O(2) quantum rotors on the square lattice

Each site of the infinite square lattice has a unit vector n with 2 components, whose squared angular momentum L² has levels l². A site has 4 neighbours.
H = ½ Σ L_i² − (1/3) Σ_⟨ij⟩ n_i·n_j.
Bound the ground-state energy per site, e.

Bounds are rounded outwards (lower ones down, upper ones up). Gaps come from the printed bounds.

Write the coupling as −(2/3)n·γn, where the matrix γ has 1/4 on bonds. Then −1 ≤ γ ≤ 1, and dropping L² gives e ≥ −2/3. Next give each bond the share |γ_ij| of its ends' kinetic energy. Its ground state is rotation invariant, and there it is |γ_ij| times the pendulum L² − (4/3) cos θ, with cos θ = n_i·n_j, which is tridiagonal on the zonal harmonics C_l, since cos θ C_l = ½(C_(l+1) + C_|l−1|). Its off-diagonal entries are negative, so putting any positive numbers in place of the C_l bounds it by the least ratio of a row's value to its C_l. Successive ratios C_l/C_(l−1) = 0.446, 0.147, 0.0747, 1, 1, … give at least −0.5948. The shares add up to ½ per site, so e ≥ −0.298.

Completing a square gives L_i² ≥ div F_i − F_i² for any tangent field F_i. For a matrix B = b(γ), let F_i be the part of (Bn)_i tangent to the sphere, and s = n_i·(Bn)_i. Then L_i² ≥ B_ii − s + s² − (Bn)_i², and s² − s ≥ −1/4. What is left of H is a quadratic form in unit vectors, which its extreme eigenvalue bounds, so
e ≥ ½ tr b − 1/8 − ½ max(b² + (4/3)γ),
with the trace taken per site and the maximum over −1 ≤ γ ≤ 1. Closed walks give tr γ² = 4/4² = 1/4, tr γ⁴ = 36/4⁴ and tr γ⁶ = 400/4⁶, while tr γ = tr γ³ = tr γ⁵ = 0.
b = 0.976 − 0.683γ has tr b = 0.976 and b² + (4/3)γ = 0.952576 + (11/93750)γ + 0.466489γ² ≤ 1.4192, so e ≥ −0.347.
b = 1.15 − 0.678γ − 0.328γ² has tr b = 1.068 and b² + (4/3)γ = 1.3225 − (3391/15000)γ − 0.294716γ² + 0.444768γ³ + 0.107584γ⁴ ≤ 1.3541, so e ≥ −0.269.
b = 1.159 − 0.575γ − 0.291γ² − 0.193γ³ has tr b = 1.08625 and b² + (4/3)γ = 1.343281 + (29/60000)γ − 0.343913γ² − 0.112724γ³ + 0.306631γ⁴ + 0.112326γ⁵ + 0.037249γ⁶ ≤ 1.3434, so e ≥ −0.254.
The spherical model's b = √(4/3 − (4/3)γ) has tr b ≥ 1.1062 by Gauss quadrature, so e ≥ −0.239, which is the spin-wave energy less 1/8.

From above, independent rotors with |ψ|² = exp(κ cos θ) have ⟨cos θ⟩ = m(κ) = I₁(κ)/I₀(κ) and energy (1/8)κm − (2/3)m². At κ = 2.3, m = 0.7414 and e ≤ −0.153. If |ψ|² is the distribution of the directions of correlated Gaussian vectors, the bound is only −0.083.

The table collects the lower bounds, by the degree of b. Gaps to −0.153 are relative to the best trial state's |e|, 0.153.
method | e ≥ | gap | seconds
single bonds | −0.298 | 95% | –
degree 1 | −0.347 | 127% | 0.005
degree 2 | −0.269 | 76% | 0.009
degree 3 | −0.254 | 66% | 0.01
degree 5 | −0.244 | 59% | 0.02
degree 8 | −0.241 | 58% | 0.06
square root | −0.239 | 56% | 0.08
So −0.239 ≤ e ≤ −0.153. Second-order perturbation theory gives −(2 × 1/9)/2 ≈ −0.111, above a trial state. Spin waves give −2/3 + 1/2 × 1.106 ≈ −0.11, above a trial state.
The structure factor S(k) averages to n² = 1 over the zone. For k ≠ 0, reflection positivity caps each component's susceptibility at 1/ε, with ε = (4/3)(1 − γ(k)), and its double commutator with H is 1/2. So S(k) ≤ ½√(2/ε), whose average is at most ½√2 × 1.12. The rest, at least 0.20, must sit at k = 0, which proves long-range order.

With N components, the coupling scaled as N(N − 1), and the better lower bound's gap relative to the size of the upper bound:
N | factor | e ≥ (bonds) | e ≥ (square root) | e ≤ | state | gap
3 | 3 | −0.855 | −0.584 | −0.401 | product | 46%
5 | 10 | −2.75 | −1.67 | −1.19 | product | 40%
9 | 36 | −9.65 | −5.45 | −4.37 | Gaussian | 25%
16 | 120 | −31.76 | −17.24 | −15.24 | Gaussian | 13%
32 | 496 | −130.22 | −68.91 | −64.80 | Gaussian | 6.3%